Rydberg blockade on a 5×5 array, at detuning Δ = 0

25 atoms sit on a square grid of spacing 1:
  1  2  3  4  5
  6  7  8  9 10
 11 12 13 14 15
 16 17 18 19 20
 21 22 23 24 25
A radius of 1.6 blockades 72 pairs. No such pair may be doubly excited. In units of half the Rabi frequency, H = −Σ σˣᵢ − Δk on the allowed configurations, where k counts excited atoms and Δ = 0. Bound the lowest energy E₀.

Bounds, including those on Hψ/ψ, ⟨k⟩ and the cliques' levels, are rounded outwards (lower ones down, upper ones up). Widths come from the printed bounds.

Keeping the blockade only inside the cliques {1}, {2,3,8}, {4,5,9,10}, {6,7,11,12}, {13}, {14,15,20}, {16,17,21,22}, {18,19,23,24}, {25} enlarges the space, which can only lower the energy. Each clique is then a superatom whose drive grows as √size, with lowest level −√4 = −2, −√3 > −1.733 and −√1 = −1, so E₀ ≥ −4×2 − 2×1.733 − 3×1 = −14.466.

Off-diagonal elements are ≤ 0, so E₀ ≥ min Hψ/ψ for any ψ > 0 (Barta). The N(k) configurations with k excitations leave at most F(k) atoms free to be excited. Take ψ = 0.6ᵏ. Then Hψ/ψ (last column) is lowest for an excited set that leaves the most free:
k | N | such a set | its free atoms | F | −k/0.6 − 0.6F ≥
0 | 1 | {} | {1…25} | 25 | −15
1 | 25 | {1} | {3,4,5,8…25} | 21 | −14.27
2 | 228 | {1,3} | {5,10…25} | 17 | −13.54
3 | 964 | {1,3,5} | {11…25} | 15 | −14
4 | 1987 | {1,3,5,11} | {13,14,15,18…25} | 11 | −13.27
5 | 1974 | {1,3,5,11,21} | {13,14,15,18,19,20,23,24,25} | 9 | −13.74
6 | 978 | {1,3,5,11,13,15} | {21…25} | 5 | −13
7 | 242 | {1,3,5,11,13,15,21} | {23,24,25} | 3 | −13.47
8 | 27 | {1,3,5,11,13,15,21,23} | {25} | 1 | −13.94
9 | 1 | {1,3,5,11,13,15,21,23,25} | {} | 0 | −15
So this ψ gives E₀ ≥ −15.00. From above, ψ = 0.5ᵏ weights the rows by N×0.25ᵏ, mostly k = 0 (2.2%), k = 1 (13.4%), k = 2 (30.6%), k = 3 (32.4%), k = 4 (16.7%) and k = 5 (4.1%). The unrounded weights give ⟨k⟩ ≥ 2.626, so E₀ ≤ −(2/0.5)⟨k⟩ ≤ −10.50.

Now let ψ be any function of k. Barta gives E₀ ≥ −13.58 if every ratio r(k) = ψ(k+1)/ψ(k) has F(k)r(k) ≤ 13.58 − k/r(k−1). Rounding each down:
  r(0) = 13.58/25 → 0.5432
  r(1) = (13.58 − 1/0.5432)/21 → 0.559
  r(2) = (13.58 − 2/0.559)/17 → 0.5883
  r(3) = (13.58 − 3/0.5883)/15 → 0.5653
  r(4) = (13.58 − 4/0.5653)/11 → 0.5912
  r(5) = (13.58 − 5/0.5912)/9 → 0.5691
  r(6) = (13.58 − 6/0.5691)/5 → 0.6074
  r(7) = (13.58 − 7/0.6074)/3 → 0.6851
  r(8) = (13.58 − 8/0.6851)/1 → 1.9028
and finally 13.58 − 9/1.9028 ≈ 8.9 ≥ 0. This is a tridiagonal eigenproblem with squared off-diagonals (k+1)F(k) = 25, 42, 51, 60, 55, 54, 35, 24, 9. Rayleigh's upper bound replaces F(k) by its mean (k+1)N(k+1)/N(k), giving 25, 2²×228/25 ≈ 36.5, 3²×964/228 ≈ 38.1, 4²×1987/964 ≈ 33.0, 5²×1974/1987 ≈ 24.8, 6²×978/1974 ≈ 17.8, 7²×242/978 ≈ 12.1, 8²×27/242 ≈ 7.14, 9²×1/27 ≈ 3.00.

Or each excited atom brings its own factor:
atoms | neighbours | factor | true occupation ≈
1, 5, 21, 25 | 1: {2,6,7} | 0.69 | 0.28
2, 4, 6, 10, 16, 20, 22, 24 | 2: {1,3,6,7,8} | 0.46 | 0.08
3, 11, 15, 23 | 3: {2,4,7,8,9} | 0.69 | 0.22
7, 9, 17, 19 | 7: {1,2,3,6,8,11,12,13} | 0.31 | 0.02
8, 12, 14, 18 | 8: {2,3,4,7,9,12,13,14} | 0.46 | 0.06
13 | 13: {7,8,9,12,14,17,18,19} | 0.69 | 0.17
Of the 6427 configurations, none is worse than the first of these three:
  {6,8,10,16,18,20} excited, none free: −6/0.46 ≥ −13.044
  {3,6,10,13,16,20,23} excited, none free: −3/0.69 − 4/0.46 ≥ −13.044
  {1,8,10,11,18,20,21} excited, none free: −3/0.69 − 4/0.46 ≥ −13.044
So E₀ ≥ −13.044, against −15.00 with one factor.

Barta's and Rayleigh's bounds, each optimized separately, with parameters counted after symmetry and widths relative to the 10.9756 that driving provably gains:
  ψ(k), from the two tridiagonal eigenvalues (9 parameters): [−13.5741, −10.5486], 28%
  a factor per excited atom (6 parameters): [−13.0001, −10.9311], 19%
  × a function of k (14 parameters): [−12.0513, −10.9436], 10%
  × a factor per free atom (19 parameters, 0.1 s): [−11.2156, −10.9725], 2.2%
  × pair factors at distance 2 in the blockade graph (33 parameters, 0.2 s): [−11.0832, −10.9742], 0.99%
  eigenvector (all 6427 configurations): [−10.9757, −10.9756]

Eigenvectors also give E₀ ≥ −10.2537 at Δ = −0.25 and −11.7999 at 0.25. By concavity in Δ, the ground state's ⟨k⟩ lies between 4(10.9756 − 10.2537) = 2.8876 and 4(11.7999 − 10.9756) = 3.2972.